Relaxation rate of a birth–death process with mate-limited reproduction

A count n = 0, 1, 2, … rises by one at rate b(n) = 0.5 + 6n²/(n + 5) (inflow + mate-limited reproduction) and falls by one at rate d(n) = 6n + 0.25n(n − 1) (decay + pairwise competition). Bound the generator's gap Δ, with no cut-off on n.

Bounds are rounded outwards (lower ones down, upper ones up), and the constant B in Hardy's inequality is rounded up. Percentages come from the printed bounds.

For any observable f, the differences f(n+1) − f(n) decay under a tridiagonal matrix whose row n is −d(n), a(n) = b(n) + d(n+1), −b(n+1). Constants drop out, so its lowest level is Δ. A positive trial vector with successive ratios v(n) gives Chen's Barta-type bound Δ ≥ inf κ(n), κ = a(n) − d(n)/v(n−1) − b(n+1)v(n).
With v = 1, κ = (n³ + 11n² + 30n + 300)/[2(n + 5)(n + 6)], and runs 5, 57/14, 103/28, 43/12, 11/3, 85/22, …. Its least value is at n = 3, so Δ ≥ 43/12.
With v = 5/4, κ = (2n⁴ + 28n³ + 361n² + 1265n + 5550)/[40(n + 5)(n + 6)], and runs 4.625, 4.289, 4.366, 4.692, 5.192, 513/88, …. Its least value is at n = 1, so Δ ≥ 4.28.

From π(n+1)/π(n) = b(n)/d(n+1), the equilibrium π runs 0.912, 0.076, 0.0091, …, with median 0. Hardy's inequality gives Δ ≥ 1/(4B), where B is the largest product of a tail's probability and the resistance Σ1/(πb) between it and the median. From the unrounded π, the largest is 0.0877 × 2.19 for n ≥ 1. So Δ ≥ 1/(4 × 0.193) ≥ 1.29.

To force κ ≥ x, take p(n) = b(n+1)v(n) from the pivots p(n) = a(n) − x − b(n)d(n)/p(n−1):
n | b | d | a | p at x = 4.6, rounded down | at 4.7, up
0 | 0.5 | 0 | 6.5 | 1.9 | 1.8
1 | 1.5 | 6 | 14 | 4.66 | 4.3
2 | 55/14 | 12.5 | 164/7 | 8.29 | 7.31
3 | 7.25 | 19.5 | 34.25 | 12.5 | 10.3
4 | 67/6 | 27 | 277/6 | 17.4 | 12.2
5 | 15.5 | 35 | 59 | 23.2 | 9.84
6 | 443/22 | 43.5 | 799/11 | 30.2 | −21
7 | 25 | 52.5 | 87 | – | –
As p(6) ≥ (6/5)b(7), continue with v = 6/5. Then κ(7 + j) − 4.6 ≥ (5j⁴ + 226j³ + 3779j² + 24006j + 48744)/[120(j + 12)(j + 13)] ≥ 0, so Δ ≥ 4.6. The pivot −21 shows that a finite block has a level at or below 4.7, so Δ ≤ 4.7.

The same two tests, with x optimized:
pivots kept | tail v | Δ ≥ | Δ ≤ | width over the best upper bound | seconds
3 | 6/5 | 4.552 | 5.07 | 11% | 0.1
5 | 11/10 | 4.615 | 4.78 | 3.6% | 0.1
8 | 1 | 4.6388 | 4.666 | 0.59% | 0.1
10 | 1 | 4.63934 | 4.6478 | 0.18% | 0.1
13 | 1 | 4.63980 | 4.6411 | 0.028% | 0.1
15 | 1 | 4.63988 | 4.64019 | 0.0067% | 0.1
18 | 1 | 4.63990 | 4.63995 | 0.0011% | 0.1

So 4.63990 ≤ Δ ≤ 4.63995, a width of 0.0011% of the upper bound. Hardy reaches 28% of that bound, and v = 5/4 reaches 92%. The test function n has ⟨b⟩/Var n ≈ 0.629/0.134, about 1.01 times that bound (uncertified).